Two electrons in Li₄¹⁰⁺, with neighbouring nuclei 0.4 bohr apart

Nuclei of charges 3, 3, 3 and 3 are fixed in order round a rectangle whose first side is 0.4 bohr and whose second is 4/3 as long. In atomic units and in the continuum, an electron has h = −∇²/2 − Σ Zₖ/rₖ. Bound the lowest level E of H = h₁ + h₂ + 1/r₁₂.

Final and intermediate bounds are rounded outwards (lower ones down, upper ones up). Gaps come from the printed bounds.

1. The united atom. Sharing the kinetic energy and the repulsion as 1/4, 1/4, 1/4, 1/4 makes H an average of ions of charge 12. Their bare ground state has ⟨r₁₂⟩ = 35/192, so Bazley's projection gives E ≥ −144 + min(192/35, 54) = −4848/35 ≥ −138.52.

2. The two lowest levels e₁ and e₂ of h. With K = (κ² − ∇²)/2, each 1/rₖ is K/κ on e^(−κrₖ) and at most K/(2κ) on its K-orthogonal complement (Coulomb Sturmians). In K's inner product their normalized overlap is S = (1 + κd)e^(−κd) at distance d. So h's nth level is at least −κ²/2 if Σ Zₖ + λₙ ≤ 2κ, where λₙ is the nth largest eigenvalue of SₖₗZₗ.
At κ = 7.93, S is at most 0.1749 (d = 0.4), 0.0762 (d = 0.4·4/3) and 0.0319 (d = 0.4·5/3), and λ₁ is at most the largest row sum:
nuclei 1, 2, 3 and 4: 3 + 3·0.1749 + 3·0.0762 + 3·0.0319 = 3.849
As 12 + 3.849 ≤ 2·7.93, e₁ ≥ −7.93²/2 ≥ −31.45.
At κ = 7.61, S, rounded up by less than 0.001, is 0.193, 0.088 and 0.039, and by interlacing λ₂ is at most the largest absolute row sum after subtracting 0.192 from every S:
nuclei 1, 2, 3 and 4: 3·0.808 + 3·0.001 + 3·0.105 + 3·0.154 = 3.204
As 12 + 3.204 ≤ 2·7.61, e₂ ≥ −28.96. Without repulsion, E ≥ −2·31.45 = −62.9.

3. Projecting on the unknown orbital. With Δ = e₂ − e₁, the dipole sum rule limits each coordinate's variance in h's ground state to 1/(2Δ), so ⟨r₁₂⟩ ≤ √(3/Δ) for two electrons in it. Bazley's bound 2e₁ + min(√(Δ/3), Δ) rises with both levels, so their lower bounds may stand in.
E ≥ −2·31.45 + min(√(2.49/3), 2.49) ≥ −61.99.

4. A trial state. Put both electrons in (1 + s)e^(−s) at the centre of charge, with s = 5.4r. Its kinetic energy is (3/14)·5.4², its self-repulsion is (5373/12544)·5.4, and its potential is 5.4·v(s), with v = 1/s − (1/s + 19/14 + 5s/7 + s²/7)e^(−2s).
Charge 12 at distance 0.4·5/6: s = 1.8 and v ≥ 0.45551.
So E ≤ (3/7)·5.4² − 10.8·(12·0.45551) + (5373/12544)·5.4 ≤ −44.22.

Result: −61.99 ≤ E ≤ −44.22. Relative to the trial state's total binding, 44.22, the gaps are 213% (united atom), 42.2% (no repulsion) and 40.2% (sum rule). A Gaussian basis gives e₁ ≈ −24.69 and e₂ ≈ −17.63 (uncertified), with which step 3 would give −47.85.